Two-mode Dicke model of 4 + 2 qubits with a diamagnetic term and a direct dipole coupling

Qubits with Pauli matrices X, Y, Z form groups of N = 4 and 2, and Σₛ sums over group s. They couple to two untruncated modes through q = a + a†, q′ = b + b† and yₛ = ΣₛXᵢ/√Nₛ. In units of a's quantum,
H = a†a + 4b†b + 0.25Σ₁Zᵢ + 0.75Σ₂Zᵢ + 0.25q² + 0.25qy₁ + 0.2qy₂ − 0.25q′y₁ + 0.5q′y₂ − 0.25y₁².
Enclose the ground energy E over all spin sectors, and ⟨q²⟩.

Bounds are rounded outwards (lower ones down, upper ones up), and product states' energies are rounded up. Gaps come from the printed numbers.

With |A|² = A†A, a†a = |a − a†|²/4 + q²/4 − 1/2, so the commuting coordinates x = (q, q′, y₁, y₂) have the potential xᵀKx/4, with K = [2, 0, 0.5, 0.4; 0, 4, −0.5, 1; 0.5, −0.5, −1, 0; 0.4, 1, 0, 0]. The qubits' splittings are Δ = 0.5, 1.5. If each group were an oscillator (Holstein–Primakoff), the squared frequencies would be the eigenvalues of diag(1, 4, 0.5, 1.5)(K + diag(0, 0, 0.5, 1.5)), so z⁴ − 20z³ + 60.5725z² − 35.18875z − 19.32 = 0 and z ≈ −0.335, 1.43, 2.45, 16.5. A negative root means that ⟨X⟩ = 0 is unstable at large N, so there is no estimate. A product state with ⟨X⟩ = 0.846, −0.026, and each mode in its best Gaussian state, gives E ≤ −2.747. Ritz's method on 7440 permutation-symmetric states about ⟨X⟩ = 0 gives E ≤ −2.868, a gain of C ≈ 0.121.

From below, subtract |A|²/4 for one operator A on each mode and each qubit, as if the ground state were a Gaussian in x.
For a: A = (a − a†) + 1.397q − 0.006q′ + 0.336y₁ + 0.142y₂. Its commutator leaves (1.397 − 1)/2 = 0.1985.
For b: A = 2(b − b†) − 0.012q + 1.986q′ − 0.251y₁ + 0.37y₂. Its commutator leaves (3.972 − 4)/2 = −0.014.
For a qubit of group 1: A = −icY + 1.1(X − y₁/√4) + (0.129q − 0.048q′ + 0.168y₁ + 0.012y₂)/√4. Its own X has the weight 1.1 + (0.168 − 1.1)/4 = 0.867, so c = 0.5/0.867 ≈ 0.57670 makes the commutator supply 0.25Z. In the sum over the group, Σ(X − y/√N)² = N − y² and its cross terms cancel, so the group costs 4(c² + 1.1²)/4 ≤ 1.543.
For a qubit of group 2: A = −icY + 1.266(X − y₂/√2) + (0.17q + 0.222q′ + 0.036y₁ + 1.201y₂)/√2. Its own X has the weight 1.266 + (1.201 − 1.266)/2 = 1.2335, so c = 1.5/1.2335 ≈ 1.2161, and the cost is 2(c² + 1.266²)/4 ≤ 1.541.
Let W's rows be the linear forms in x that end each A. What is left of K is
K + diag(0, 0, 1.1², 1.266²) − WᵀW = [0.002706, 0.000666, −0.000196, 0.000348; 0.000666, 0.00418, 0.000574, −0.000014; −0.000196, 0.000574, 0.004583, −0.000094; 0.000348, −0.000014, −0.000094, 0.003147].
That is positive semidefinite, with the nonzero pivots 0.0027, 0.0040, 0.0045, 0.0031, so E ≥ 0.1985 − 0.014 − 1.543 − 1.541 = −2.8995.

With more digits, and with parts of W left out:
restriction | lower bound | gap/C | time
no x in the modes' A (adiabatic) | −5.480 | 22 | 20 ms
W diagonal | −3.930 | 8.8 | 20 ms
no q or q′ in the qubits' A | −2.924 | 0.46 | 20 ms
no y in the modes' A | −3.413 | 4.5 | 20 ms
no restriction | −2.893 | 0.21 | 20 ms

Re-optimized squares give H + 0.05q² ≥ −2.85 and H − 0.05q² ≥ −2.94. Subtracting E ≤ −2.868 and dividing shows 0.36 ≤ ⟨q²⟩ ≤ 1.44 in the ground state, where a's vacuum has 1.

With one thing changed, and C taken afresh in each row:
change | product state's ⟨X⟩ | its energy | oscillator estimate | E | gap/C
mode–qubit couplings × 0.25 | 0.754, −0.001 | −2.632 | unstable | [−2.720, −2.706] | 0.19
× 0.5 | 0.779, −0.005 | −2.653 | unstable | [−2.753, −2.737] | 0.19
× 0.75 | 0.811, −0.012 | −2.690 | unstable | [−2.810, −2.790] | 0.20
× 1.5 | 0.905, −0.094 | −2.931 | unstable | [−3.152, −3.114] | 0.21
× 2 | 0.945, −0.411 | −3.243 | unstable | [−3.562, −3.507] | 0.21
each N × 4 | 0.896, −0.027 | −11.433 | unstable | [−11.559, −11.501] | 0.85
each N × 20 | 0.905, −0.027 | −57.806 | unstable | [−57.928, −57.873] | 0.82